Size consistency of a 2-RDM bound: one C–N π bond and one C–N σ bond of diaminocarbene with its C–N3 bond stretched to 2.00 Å, far from one C–N σ bond and one lone pair of N-methylformamide with its N–C3 bond stretched to 1.55 Å

A. Diaminocarbene (CH₄N₂, SMILES N[C]N, with its heavy atoms numbered from the left), with its C–N3 bond stretched from 1.33 to 2.00 Å. Bond lengths in Å: N1–C 1.33. We keep 4 electrons in 4 atom-centred combinations of RHF/6-31G orbitals, and freeze the other 20. They are 1 = p(C→N3), 2 = sp(N3→C), 3 = pz(N1), 4 = pz(C).

B. N-methylformamide (C₂H₅NO, SMILES CNC=O, with its heavy atoms numbered from the left), with its N–C3 bond stretched from 1.34 to 1.55 Å. We keep 4 electrons in 3 localized RHF/6-31G orbitals, and freeze the other 28. Filled in the mean field: 5 = σ(N–C3), 6 = p(N). Empty: 7 = σ*(N–C3).

H = Σ h_pq E_pq + ½ Σ (pq|rs)(E_pq E_rs − δ_qr E_ps), where E_pq = a_p†a_q + b_p†b_q, and a and b annihilate up and down electrons. Our bounds are for this finite model, defined by these rounded integrals, with h_pq = h_qp, (pq|rs) = (qp|rs) = (rs|pq) and all others zero. All energies are in millihartree.
h11 = −1405, h22 = −1622, h33 = −1545, h44 = −1303, h55 = −2524, h66 = −2049, h77 = −1567, h12 = −235, h34 = −125, h57 = −273
(11|11) = 618, (11|22) = 379, (11|33) = 321, (11|44) = 544, (22|22) = 821, (22|33) = 212, (22|44) = 309, (33|33) = 694, (33|44) = 334, (44|44) = 611, (55|55) = 703, (55|66) = 530, (55|77) = 639, (66|66) = 604, (66|77) = 489, (77|77) = 640
(12|12) = 9, (13|13) = 1, (14|14) = 35, (24|24) = 2, (34|34) = 5, (56|56) = 51, (57|57) = 166, (67|67) = 23
(11|12) = −10, (11|34) = −9, (22|12) = −1, (22|34) = −7, (33|12) = −7, (33|34) = −11, (44|12) = −15, (44|34) = −7, (55|57) = 50, (66|57) = 123, (77|57) = 8
(12|34) = 1, (13|14) = −2, (14|23) = 1, (14|24) = −2, (23|24) = −1, (56|67) = 25

A and B are so far apart that they don't interact, but we treat them as one system, with one electron removed, so N = 7. Does the error of a lower bound add over the two, and how cheaply can we bound the energy E of the lowest doublet to within 0.7, using no density matrix that covers a whole molecule? The variational 2-RDM (two-electron reduced density matrix) lower bound, or bootstrap, is a semidefinite program. Its unknowns are the one- and two-body moments (expectation values), and it minimizes ⟨H⟩ under conditions that the true state meets. The moments that it finds, the minimizer, need not be those of any state. They can be taken real, and averaged over spin rotations, the changes of orbitals' signs that leave H unchanged and a common phase of A's orbitals. For an open shell, averaging over rotations makes the program smaller but the bound weaker. We start with the sum rules ⟨N⟩ = 7, ⟨E_pq N⟩ = 7⟨E_pq⟩ and ⟨S²⟩ = ¾, and with ⟨O†O⟩ ≥ 0 for every O that removes two electrons (the P condition), adds two (Q) or moves one (G). At each step we try further conditions, going on to larger ones, up to a limit, if none gains much. We shortlist them by their results, and from that list keep the cheapest that meets the target, or else the cheapest that gains at least half as much as the best.

For orbital 1, say, α1 = a1†a1, β1 = b1†b1, α1′ = 1 − α1, n1 = E11, m1 = 2 − n1, q1 = n1 − 1, and z1, s1 and d1 project on zero, single and double occupation. A configuration lists the number of electrons in each orbital. The upper bound comes from a trial state, here the lowest doublet eigenvector, at −9974.89. Its main configurations, with their weights rounded down, are 1120210 31.8%, 0220210 23.5%, 1111210 18.7%, 0211210 17.0%, 2020210 3.3%, 2011210 1.7%. Numbers are computed in floating point unless they are called proved. Proved bounds are rounded outwards. Unproved energies and gains can be off by 1 in their last digit, as we round them so that they add up. Working uses the printed numbers, an expectation value given without working uses the unrounded moments, and a 0 may be a small number rounded.

The best way to share the electrons is A with 4 electrons and spin 0, at −4555.11, and B with 3 electrons and spin ½, at −5419.78. On each alone, P, Q and G leave gaps of 0.35 and 0.50, which add up to 0.85. H has no terms that link A and B, so equally good minimizers can differ in the moments that do, and a difference or violation there may cost no energy.

Step 1. P, Q and G give −9989.92, which leaves a gap of 15.03. We show a few of the moments, rounded, in units of 10⁻³. We mostly pick ones that differ a lot from the trial state's, or that a test below depends on.
moment | meaning | trial state | minimizer
q3 | excess electrons in pz(N1) of A | 589 | 450
q6 | excess electrons in p(N) of B | 0 | 192
s6 | p(N) of B singly occupied | 1000 | 807
q4q6 | excess electrons in pz(C) of A times excess electrons in p(N) of B | 0 | −176
q6n7 | excess electrons in p(N) of B times electrons in σ*(N–C3) of B | 0 | −43
E75² | a pair from σ(N–C3) of B to σ*(N–C3) of B | −147 | −212
E76² | a pair from p(N) of B to σ*(N–C3) of B | 0 | −59
Against the trial state, the minimizer changes the terms of H that move no electrons by −53.7. Among the others, it saves most on moving a pair from σ(N–C3) of B to σ*(N–C3) of B (−10.7).

From the trial state to the minimizer, A's mean number of electrons goes 4.0000 → 3.7922, its variance 0.0000 → 0.0465 and its squared spin 0.0000 → 0.1495. A's energy changes by +87.2314, and B's by −102.2660.

At each step we separately build a bound on each molecule's own energy, and may reserve a numbered test for one of them, even if other kinds of test promise more. To find the other numbered tests, we scan thousands of simple inequalities at the minimizer, and pick a few that it breaks, favouring short ones with a large estimated gain.

Erdahl's T1 condition is ⟨O†O + OO†⟩ ≥ 0 for any sum O of products of three annihilators. The three-body terms cancel.
(1) This tests a diagonal element of T1 on p(N) of B and σ*(N–C3) of B, with u = a6b6a7, writing (u,v) for ⟨u†v + vu†⟩.
(u,u) = ⟨α6β6α7 + α6′β6′α7′⟩ = ⟨1 − α6 − β6 − α7 + α6β6 + α6α7 + β6α7⟩ = 1000 − 596 − 596 − 27 + 193 + 4 + 2 = −20, which is impossible. The trial state gives 0.

(2) X = q6 + n7 − m5, the electrons in molecule B less 3, takes integer values, so X² ≥ X.
⟨X⟩ = ⟨q6 + n7 − m5⟩ = 192 + 55 − 38 = 209
⟨X²⟩ = ⟨1 + m5 + n7 + 2 z5 − s6 + 2 d7 − 2 m5q6 − 2 m5n7 + 2 q6n7⟩ = 1000 + 38 + 55 + 2(14) − 807 + 2(20) − 2(27) − 2(63) + 2(−43) = 88
⟨½X(X − 1)⟩ = ½(88) − ½(209) = −60.5, which is impossible. The trial state gives 0.

(3) Let F be the part of H on molecule B.
Diagonalizing it for each number of electrons and spin that can occur there, and rounding down to eighths, shows that F is at least: (0, 0) 0, (1, ½) −2596.5, (2, 0) −4437.375, (2, 1) −4125.5, (3, ½) −5419.875, (3, 3/2) −4722, (4, 0) −5837, (4, 1) −5383.875, (5, ½) −5321.125, (6, 0) −4181.
With X = n5 + n6 + n7 − 3, it follows that F ≥ L = −5420 − 417 X. This is a subsystem constraint.
As plain numbers, the minimizer has ⟨F⟩ = −5522.04 and ⟨X⟩ = 0.2078, so ⟨F − L⟩ = −5522.04 + 5420 + 417(0.2078) ≈ −15.39, which is impossible. The trial state gives 0.22.

Braces limit O to some orbitals. Three sets in braces give the orbitals for each of O's three factors. Doublet or quartet limits O to that spin. We can ask that a few orbitals have a positive reduced density matrix, with only the electron numbers and spins that the other orbitals can complete. Its higher moments are new unknowns, shared with any other condition on those orbitals.
A condition's cost is its number of Lagrange multipliers: one for an equation or inequality, and r(r + 1)/2 for each spin block with r rows, which makes 3724 for P, Q and G. Its least eigenvalue is that of its matrix at the current minimizer, in the moments' units, with a row for each distinct product of operators. Its gain is the rise in the bound when we add it and solve again. A density matrix has a row for each allowed state. Higher moments are chosen to make the least eigenvalue as large as possible, even where kept conditions share them.
We usually include T1 or T2 on one whole molecule, drawn at random. To search for good orbitals for another condition, we estimate the gains of many choices, solve with up to three of the most promising, and list the best. Other candidates may just take the orbitals of a numbered test. In all we solve with 16 conditions, and list 10.
condition | cost | least eigenvalue | gain
T1 on {6}{6}{7} | 1 | −21 | 6.10
(3) alone | 1 | – | 12.51
(2) alone | 1 | – | 11.87
T1 on {6}{7}{5,6} | 7 | −21 | 11.48
(2) for every choice of orbitals | 35 | – | 11.87
T1 on {5,6,7} | 37 | −21 | 12.11
quartet T1 on {1,2,5,6,7} | 55 | −13 | 7.15
density matrix of {3,5,7} | 105 | −0.46 | 2.32
T1 on {2,5,6,7} | 220 | −21 | 12.11
density matrices of {1,2,4}, {3,4,7} and {3,5,7} | 315 | −0.71 | 4.14
We keep (3) alone, and the gap falls to 2.52.

Step 2. The unit is now 10⁻⁴.
moment | meaning | trial state | minimizer
q6 | excess electrons in p(N) of B | 0 | 633
s3 | pz(N1) of A singly occupied | 3843 | 4304
s6 | p(N) of B singly occupied | 10000 | 9350
E75² | a pair from σ(N–C3) of B to σ*(N–C3) of B | −1471 | −2231
E21n2 | an electron from p(C→N3) of A to sp(N3→C) of A, times electrons in sp(N3→C) of A | 6650 | 6502

A's mean number of electrons goes 4.0000 → 3.9227, its variance 0.0000 → 0.0160 and its squared spin 0.0000 → 0.0317. A's energy changes by +29.93, and B's by −32.45.

(4) This tests the amplitude for moving an electron from pz(N1) of A to pz(C) of A with the T1 operators u = a3b3a4 and v = a3a4b4.
(u,u) = ⟨α3β3α4 + α3′β3′α4′⟩ = ⟨1 − α3 − β3 − α4 + α3β3 + α3α4 + β3α4⟩ = 10000 − 7691 − 7691 − 2016 + 5539 + 0 + 1867 = 8
(v,v) = ⟨α3α4β4 + α3′α4′β4′⟩ = ⟨1 − α3 − α4 − β4 + α3α4 + α3β4 + α4β4⟩ = 10000 − 7691 − 2016 − 2016 + 0 + 1867 + 124 = 268
(u,v) = ⟨b4†b3 − b4†b3α3 − b4†b3α4⟩ = 3764 − 3215 − 477 = 72
For O = 4u − v, (O,O) = 16(8) + 268 − 8(72) = −180, which is impossible. The trial state gives 3.5.

T2 is like T1, but for products of a creator followed by two annihilators.
(5) This tests the amplitude for moving an electron from p(C→N3) of A to sp(N3→C) of A with the T2 operators u = b1†a1a2, v = b2†a1a2 and w = b4†a1a4.
(u,u) = ⟨α1β1′α2 + α1′β1α2′⟩ = ⟨β1 − α1β1 + α1α2 − β1α2⟩ = 3160 − 531 + 0 − 2629 = 0
(v,v) = ⟨α1α2β2′ + α1′α2′β2⟩ = ⟨β2 + α1α2 − α1β2 − α2β2⟩ = 6746 + 0 − 2629 − 4031 = 86
(w,w) = ⟨α1α4β4′ + α1′α4′β4⟩ = ⟨β4 + α1α4 − α1β4 − α4β4⟩ = 2016 + 620 − 510 − 124 = 2002
(u,v) = ⟨b2†b1 − b2†b1α1 − b2†b1α2⟩ = 4446 − 1163 − 3251 = 32
(u,w) = ⟨−a2†b4†b1a4⟩ = 59
(v,w) = ⟨−a2†b4†b2a4⟩ = −79
For O = 16u − 6v − w, (O,O) = 256(0) + 36(86) + 2002 − 192(32) − 32(59) + 12(−79) = −3882, which is impossible. The trial state gives 1392. Mixing in 3882/5274 ≈ 74% of the trial state would repair it, so alone it can close at most that much of the gap.

(6) X = α1 + α2 + α3 + β3 + β4 − 2 takes integer values, so X(X − 1) ≥ 0.
⟨½X(X − 1)⟩ = ⟨3 − 2 α1 − 2 α2 − 2 α3 − 2 β3 − 2 β4 + α1α2 + α1α3 + α1β3 + α1β4 + α2α3 + α2β3 + α2β4 + α3β3 + α3β4 + β3β4⟩ = 30000 − 2(3160) − 2(6746) − 2(7691) − 2(7691) − 2(2016) + 0 + 2384 + 2496 + 510 + 5147 + 5156 + 1430 + 5539 + 1867 + 0 = −79, which is impossible. The trial state gives 1.2.

We solve with 16 conditions, and list 10.
condition | cost | least eigenvalue | gain
(5) alone | 1 | – | 0.11
(6) alone | 1 | – | 0.27
T1 on {3,4} | 3 | −10 | 0.15
(4) with any coefficients | 3 | −10 | 0.15
density matrix of {1,2,4} | 105 | −2.2 | 0.68
quartet T1 on {1,2,3,4,5,7} | 210 | −96 | 0.05
T1 on {2,5,6,7} | 220 | −76 | 0.04
T2 on {1,2,4}†{1,2}{1,4} | 276 | −18 | 0.26
quartet T2 on {1,2,4,6} | 300 | −18 | 0.26
T2 on {5,6,7} | 423 | −8.9 | 0.00
The last addition has cut the gain of T1 on {2,5,6,7} from 12.11 to 0.04. We keep the density matrix of {1,2,4}, and the gap falls to 1.84.

Step 3.
moment | meaning | trial state | minimizer
q6 | excess electrons in p(N) of B | 0 | 564
s3 | pz(N1) of A singly occupied | 3843 | 4229
s6 | p(N) of B singly occupied | 10000 | 9419
q2q3 | excess electrons in sp(N3→C) of A times excess electrons in pz(N1) of A | 2006 | 1797
E75² | a pair from σ(N–C3) of B to σ*(N–C3) of B | −1471 | −2206

A's mean number of electrons goes 4.0000 → 3.9314, its variance 0.0000 → 0.0143 and its squared spin 0.0000 → 0.0300. A's energy changes by +26.988, and B's by −28.824.

(7) X = β1 + β2 + α3 + β3 + β4 − 2 takes integer values, so X(X − 1) ≥ 0.
⟨½X(X − 1)⟩ = ⟨3 − 2 β1 − 2 β2 − 2 α3 − 2 β3 − 2 β4 + β1β2 + β1α3 + β1β3 + β1β4 + β2α3 + β2β3 + β2β4 + α3β3 + α3β4 + β3β4⟩ = 30000 − 2(3151) − 2(6759) − 2(7732) − 2(7732) − 2(2015) + 2 + 2466 + 2427 + 600 + 5225 + 5165 + 1366 + 5617 + 1869 + 0 = −41, which is impossible. The trial state gives 0.

(8) X = q6 − q1 − q2 takes integer values, so X² ≥ X.
⟨X⟩ = ⟨q6 − q1 − q2⟩ = 564 − (−3698) − 3519 = 743
⟨X²⟩ = ⟨3 − s1 − s2 − s6 + 2 q1q2 − 2 q1q6 − 2 q2q6⟩ = 30000 − 5255 − 5397 − 9419 + 2(−4583) − 2(−3) − 2(219) = 331
⟨½X(X − 1)⟩ = ½(331) − ½(743) = −206, which is impossible. The trial state gives 0.2.

We solve with 17 conditions, and list 9.
condition | cost | least eigenvalue | gain
(8) alone | 1 | – | 0.00
(7) alone | 1 | – | 0.17
density matrix of {1,2,3} | 105 | −4.2 | 0.55
(8) for every choice of orbitals | 105 | – | 0.00
quartet T1 on {1,2,3,4,5,7} | 210 | −81 | 0.02
quartet T2 on {1,2,3,4} | 300 | −47 | 0.06
density matrices of {1,2,3}, {1,2,6} and {2,3,4} | 315 | −4.3 | 1.20
T2 on {3,4}†{1,2}{1,2,3,4} | 355 | −29 | 0.02
T2 on {1,2,3,4} | 2380 | −49 | 0.60
We keep the density matrices of {1,2,3}, {1,2,6} and {2,3,4}, and the gap falls to 0.64.

In place of our additions, the density matrices of {1,2,3,4} and {5,6,7} would treat each molecule exactly, cost 1048 and leave 0.00. Since H conserves A's number of electrons, we could also fix it with further sum rules, and take the least of the bounds for all possible numbers. For those nearest the trial state's, P, Q and G alone then give −9899.75 for 3, −9975.85 for 4 and −8805.98 for 5.

T2′ extends T2 by letting each of its two squares add its own single annihilators, on any of the same orbitals, to O.
Our three additions cost 421, and meet the target. Leaving out each addition in turn would lose 8.98, 0.67 and 1.20. For comparison, P, Q and G would leave 2.41 with all of T1 at a cost of 6958, or 5.06 with all of T2′ at a cost of 74781.

For the member of the multiplet with Sz = S, which S₊ annihilates, instead of the average over rotations, P, Q and G alone would cost 10675 and leave an energy gap of 7.68.

For the conditions that we kept, the Lagrange multipliers write H as a constant plus terms with nonnegative expectation values (a sum-of-squares certificate, too long to print). Rounding them and the trial state, checking in exact arithmetic and rounding the result outwards proves −9975.53 ≤ E ≤ −9974.88.
Evaluating the certificate in the trial state shows where the remaining gap is, rounded so as to add up: 0.02 in Q, 0.30 in G, 0.22 in (3), 0.08 in the density matrix of {1,2,4} and 0.02 in the density matrices of {1,2,3}, {1,2,6} and {2,3,4}. The other condition has under 0.01.